Ising trimerized chain, with J₁, J₂, J₃, J₄ and h

Each cell of an infinite trimerized chain has spins a, b and c, each ±1. A prime marks a spin of the previous cell. The energy is the sum over cells of w = J₁(ab + bc) + J₂ac′ + J₃(ab′ + bc′) + J₄abc − h(a + b + c). Bound the least energy per cell, E₀, over all sequences, for (J₁, J₂, J₃, J₄, h) = (1, 2, 1, −2, 2), (−2, 2, 2, −1, 1) and (−2, 5, 1, −4, 2).

A sequence is a walk v → v′ on 8 states, the last cell, and w(x) is the cost of appending x. For any function u, u(v′) − u(v) telescopes, so E₀ ≥ min [w + u(v′) − u(v)] over all steps. Any cycle's mean cost is an upper bound, and the best u reaches the minimum mean cycle.

For (1, 2, 1, −2, 2), no step is cheaper than appending +++ to +−−, so E₀ ≥ 2 − 2 − 2 − 2 − 6 = −10. Let fₖ(v) = min [w + fₖ₋₁(v′)], with f₀ = 0, be the least cost of k steps from v.

v | w(+++) | w(++−) | w(+−+) | w(+−−) | w(−++) | w(−+−) | w(−−+) | w(−−−) | f₁ | f₂ | f₃ | f₄
+++ | −2 | 4 | 0 | 2 | −2 | −4 | −4 | 6 | −4 | −12 | −16 | −24
++− | −8 | −2 | −2 | 0 | 0 | −2 | 2 | 12 | −8 | −12 | −20 | −24
+−+ | −4 | 2 | −2 | 0 | 0 | −2 | −2 | 8 | −4 | −10 | −16 | −22
+−− | −10 | −4 | −4 | −2 | 2 | 0 | 4 | 14 | −10 | −14 | −22 | −26
−++ | −2 | 4 | 0 | 2 | −2 | −4 | −4 | 6 | −4 | −12 | −16 | −24
−+− | −8 | −2 | −2 | 0 | 0 | −2 | 2 | 12 | −8 | −12 | −20 | −24
−−+ | −4 | 2 | −2 | 0 | 0 | −2 | −2 | 8 | −4 | −10 | −16 | −22
−−− | −10 | −4 | −4 | −2 | 2 | 0 | 4 | 14 | −10 | −14 | −22 | −26

Cutting the walk into free pieces of k steps gives E₀ ≥ min fₖ/k = −10, −7, −22/3, −13/2. Karp's algorithm finds the cycle (+++ −+−), which gives E₀ ≤ −6, leaving gaps of 20%, 5.0%, 6.7%, 2.5%. Gaps are relative to the full range of the energy per cell, from the minimum to the maximum mean cycle, 20. Take u = min [fₖ + 6k] over k = 0 to 4. Then no excess Δ = w + u(v′) − u(v) + 6 is negative:

v | u | Δ(+++) | Δ(++−) | Δ(+−+) | Δ(+−−) | Δ(−++) | Δ(−+−) | Δ(−−+) | Δ(−−−)
+++ | 0 | 4 | 8 | 6 | 4 | 4 | 0 | 2 | 8
++− | −2 | 0 | 4 | 6 | 4 | 8 | 4 | 10 | 16
+−+ | 0 | 2 | 6 | 4 | 2 | 6 | 2 | 4 | 10
+−− | −4 | 0 | 4 | 6 | 4 | 12 | 8 | 14 | 20
−++ | 0 | 4 | 8 | 6 | 4 | 4 | 0 | 2 | 8
−+− | −2 | 0 | 4 | 6 | 4 | 8 | 4 | 10 | 16
−−+ | 0 | 2 | 6 | 4 | 2 | 6 | 2 | 4 | 10
−−− | −4 | 0 | 4 | 6 | 4 | 12 | 8 | 14 | 20

Δ vanishes along −+− → +++ → −+−, which repeats (+++ −+−), so E₀ = J₄ − J₂ − h = −6. No other cycle ties. A cheapest fault, …(+++ −+−) −+− (+++ −+−)…, pays 4 on −+− → −+−. Now vary h ≥ 0 alone. As E₀ is concave, certificates at the crossings and limits (not shown) prove the whole table.

a ground state | E₀ | range
(+++ −+−) | −4 − h | 0 ≤ h ≤ 4
(+++) | 4 − 3h | h ≥ 4

For (−2, 2, 2, −1, 1), no step is cheaper than appending +++ to +−−, so E₀ ≥ −4 − 2 − 4 − 1 − 3 = −14.

v | w(+++) | w(++−) | w(+−+) | w(+−−) | w(−++) | w(−+−) | w(−−+) | w(−−−) | f₁ | f₂ | f₃ | f₄
+++ | −2 | 6 | 6 | 2 | −2 | 2 | −6 | −6 | −6 | −20 | −26 | −40
++− | −10 | −2 | 6 | 2 | −2 | 2 | 2 | 2 | −10 | −16 | −30 | −36
+−+ | −6 | 2 | 2 | −2 | 2 | 6 | −2 | −2 | −6 | −16 | −26 | −36
+−− | −14 | −6 | 2 | −2 | 2 | 6 | 6 | 6 | −14 | −20 | −34 | −40
−++ | −2 | 6 | 6 | 2 | −2 | 2 | −6 | −6 | −6 | −20 | −26 | −40
−+− | −10 | −2 | 6 | 2 | −2 | 2 | 2 | 2 | −10 | −16 | −30 | −36
−−+ | −6 | 2 | 2 | −2 | 2 | 6 | −2 | −2 | −6 | −16 | −26 | −36
−−− | −14 | −6 | 2 | −2 | 2 | 6 | 6 | 6 | −14 | −20 | −34 | −40

So E₀ ≥ min fₖ/k = −14, −10, −34/3, −10. Karp's algorithm finds the cycle (+++ −−−), which gives E₀ ≤ −10, leaving gaps of 25%, 0, 8.3%, 0. Gaps are relative to the full range, 16. Take u = min [fₖ + 10k] over k = 0 to 4. Then no excess Δ = w + u(v′) − u(v) + 10 is negative:

v | u | Δ(+++) | Δ(++−) | Δ(+−+) | Δ(+−−) | Δ(−++) | Δ(−+−) | Δ(−−+) | Δ(−−−)
+++ | 0 | 8 | 16 | 16 | 8 | 8 | 12 | 4 | 0
++− | 0 | 0 | 8 | 16 | 8 | 8 | 12 | 12 | 8
+−+ | 0 | 4 | 12 | 12 | 4 | 12 | 16 | 8 | 4
+−− | −4 | 0 | 8 | 16 | 8 | 16 | 20 | 20 | 16
−++ | 0 | 8 | 16 | 16 | 8 | 8 | 12 | 4 | 0
−+− | 0 | 0 | 8 | 16 | 8 | 8 | 12 | 12 | 8
−−+ | 0 | 4 | 12 | 12 | 4 | 12 | 16 | 8 | 4
−−− | −4 | 0 | 8 | 16 | 8 | 16 | 20 | 20 | 16

Δ vanishes along −−− → +++ → −−−, which repeats (+++ −−−), so E₀ = 2J₁ − J₂ − 2J₃ = −10. No other cycle ties. A cheapest fault, …(+++ −−−) +++ +++ −−− (+++ −−−)…, pays 8 on +++ → +++. Now vary h ≥ 0 alone.

a ground state | E₀ | range
(+++ −−−) | −10 | 0 ≤ h ≤ 11/3
(+++) | 1 − 3h | h ≥ 11/3

For (−2, 5, 1, −4, 2), no step is cheaper than appending +++ to +−−, so E₀ ≥ −4 − 5 − 2 − 4 − 6 = −21.

v | w(+++) | w(++−) | w(+−+) | w(+−−) | w(−++) | w(−+−) | w(−−+) | w(−−−) | f₁ | f₂ | f₃ | f₄
+++ | −7 | 9 | 11 | 3 | −3 | −3 | −9 | −1 | −9 | −22 | −31 | −44
++− | −19 | −3 | 3 | −5 | 5 | 5 | 3 | 11 | −19 | −28 | −41 | −50
+−+ | −9 | 7 | 9 | 1 | −1 | −1 | −7 | 1 | −9 | −20 | −31 | −42
+−− | −21 | −5 | 1 | −7 | 7 | 7 | 5 | 13 | −21 | −30 | −43 | −52
−++ | −7 | 9 | 11 | 3 | −3 | −3 | −9 | −1 | −9 | −22 | −31 | −44
−+− | −19 | −3 | 3 | −5 | 5 | 5 | 3 | 11 | −19 | −28 | −41 | −50
−−+ | −9 | 7 | 9 | 1 | −1 | −1 | −7 | 1 | −9 | −20 | −31 | −42
−−− | −21 | −5 | 1 | −7 | 7 | 7 | 5 | 13 | −21 | −30 | −43 | −52

So E₀ ≥ min fₖ/k = −21, −15, −43/3, −13. Karp's algorithm finds the cycle (+++ −+−), which gives E₀ ≤ −11, leaving gaps of 42%, 17%, 14%, 8.3%. Gaps are relative to the full range, 24. Take u = min [fₖ + 11k] over k = 0 to 4. Then no excess Δ = w + u(v′) − u(v) + 11 is negative:

v | u | Δ(+++) | Δ(++−) | Δ(+−+) | Δ(+−−) | Δ(−++) | Δ(−+−) | Δ(−−+) | Δ(−−−)
+++ | 0 | 4 | 12 | 22 | 4 | 8 | 0 | 2 | 0
++− | −8 | 0 | 8 | 22 | 4 | 24 | 16 | 22 | 20
+−+ | 0 | 2 | 10 | 20 | 2 | 10 | 2 | 4 | 2
+−− | −10 | 0 | 8 | 22 | 4 | 28 | 20 | 26 | 24
−++ | 0 | 4 | 12 | 22 | 4 | 8 | 0 | 2 | 0
−+− | −8 | 0 | 8 | 22 | 4 | 24 | 16 | 22 | 20
−−+ | 0 | 2 | 10 | 20 | 2 | 10 | 2 | 4 | 2
−−− | −10 | 0 | 8 | 22 | 4 | 28 | 20 | 26 | 24

Δ vanishes along −+− → +++ → −+−, which repeats (+++ −+−), so E₀ = J₄ − J₂ − h = −11. Other cycles, such as (+++ −−−), have no excess either. In all, 4 steps on 3 states lie on such cycles. The largest eigenvalue of their adjacency matrix is the root 1.4142 of x² − 2, whose logarithm, 0.347, is the residual entropy per cell. Now vary h ≥ 0 alone.

a ground state | E₀ | range
(+++ −−−) | −11 | 0 ≤ h ≤ 2
(+++ −+−) | −9 − h | 2 ≤ h ≤ 4
(+++) | −1 − 3h | h ≥ 4